Two-mode Rabi model with a Kerr term: fifth level of a sector

A doublet (σz = ±1, σ₊ = σ₋† = |↑⟩⟨↓|) couples to untruncated oscillators a and b. In units of a's quantum,
H = a†a + 2b†b + 0.25σz + 0.25a†²a² + 0.3(ab + a†b†)(σ₊ + σ₋).
Enclose the fifth-lowest eigenvalue E among the states that H connects to |0,0,↓⟩ (no quanta in a, none in b).

Bounds are rounded outwards (lower ones down, upper ones up). Gaps and percentage errors come from the printed numbers.

abσ₊ annihilates |0,0,↓⟩, and a†b†σ₊ and a†b†σ₋ alternately generate |0,0,↓⟩, |1,1,↑⟩, |2,2,↓⟩, |3,3,↑⟩, |4,4,↓⟩, …. In this chain d(n) = ⟨n|H|n⟩ and β(n) = ⟨n−1|H|n⟩², counting sites from 0.
|2j,2j,↓⟩: d(2j) = 2j + 2(2j) − 0.25 + 0.25(2j)(2j−1) = j² + 5.5j − 0.25, β(2j) = 0.09(2j)².
|2j+1,2j+1,↑⟩: d(2j+1) = (2j+1) + 2(2j+1) + 0.25 + 0.25(2j+1)(2j) = j² + 6.5j + 3.25, β(2j+1) = 0.09(2j+1)².
Thus d = −0.25, 3.25, 6.25, 10.75, 14.75, 20.25, 25.25, 31.75, … and β = 0, 0.09, 0.36, 0.81, 1.44, 2.25, 3.24, 4.41, ….

For any weight q > 0, a link can lower the energy by at most qψ(n)² + (β/q)ψ(n−1)², by a completed square. So H ≥ diag R, with R(n) = d(n) − q(n) − β(n+1)/q(n+1) and q(0) = 0. For the tail, q(2j) = 2j and q(2j+1) = 2j+1 give
R(2j) = j² + 5.5j − 0.25 − 2j − 0.09(2j+1) = j² + 3.32j − 0.34,
R(2j+1) = j² + 6.5j + 3.25 − (2j+1) − 0.09(2j+2) = j² + 4.32j + 2.07.
Beyond site 7, R(n) ≥ R(8) = 28.94 ≥ x = 14.694, so there the pivots of H − x, eliminated inwards by p(n) = d(n) − x − β(n+1)/p(n+1), are at least q(n). From q(8) = 8, rounding down:
p(7): 17.056 − 5.76/8 → 16.336
p(6): 10.556 − 4.41/16.336 → 10.286
p(5): 5.556 − 3.24/10.286 → 5.241
p(4): 0.056 − 2.25/5.241 → −0.374
p(3): −3.944 + 1.44/0.374 → −0.094
p(2): −8.444 + 0.81/0.094 → 0.173
p(1): −11.444 − 0.36/0.173 → −13.525
p(0): −14.944 + 0.09/13.525 → −14.938
With four negative pivots, Sylvester's law of inertia allows at most four levels below x, so E ≥ 14.694.

Cutting the chain after site 7 can only raise each level (Ritz). At x = 14.696, rounding up:
p(7): 17.054 → 17.054
p(6): 10.554 − 4.41/17.054 → 10.296
p(5): 5.554 − 3.24/10.296 → 5.24
p(4): 0.054 − 2.25/5.24 → −0.375
p(3): −3.946 + 1.44/0.375 → −0.106
p(2): −8.446 + 0.81/0.106 → −0.804
p(1): −11.446 + 0.36/0.804 → −10.998
p(0): −14.946 + 0.09/10.998 → −14.937
Five are negative, so E < 14.696.

Likewise, with more digits and enough sites to converge, for levels 1 to 6:
level | uncoupled | lower | upper
1 | −0.25 | −0.2760 | −0.2759
2 | 3.25 | 3.1558 | 3.1559
3 | 6.25 | 6.1885 | 6.1886
4 | 10.75 | 10.5738 | 10.5739
5 | 14.75 | 14.6948 | 14.6949
6 | 20.25 | 20.0208 | 20.0209
Levels 2 and 3 stay at least 3.03 apart.

Levels 4 to 6 have the mean spacing D ≈ 4.72. Each row is a separate certificate, whose pivots keep more digits than the worked ones.
last site kept | lower (pivots) | upper (chain cut there) | gap/D | time
4 | 14.67 | 15.09 | 0.089 | 3 ms
5 | 14.678 | 14.716 | 0.0081 | 4 ms
6 | 14.6940 | 14.6954 | 3.0e-4 | 4 ms
7 | 14.694795 | 14.694821 | 5.5e-6 | 4 ms
8 | 14.69481170 | 14.69481202 | 6.8e-8 | 4 ms
9 | 14.6948119211 | 14.6948119239 | 5.9e-10 | 4 ms

The uncertified eigenvector's largest weights are 84.5% on |4,4,↓⟩, 8.2% on |3,3,↑⟩ and 6.9% on |5,5,↑⟩, with ⟨a†a⟩ ≈ 3.99, ⟨b†b⟩ ≈ 3.99 and ⟨σz⟩ ≈ −0.697. Second-order perturbation theory about site 4 gives 14.75 + 1.44/4 − 2.25/5.5 ≈ 14.7009, which is too high by 0.13% of D.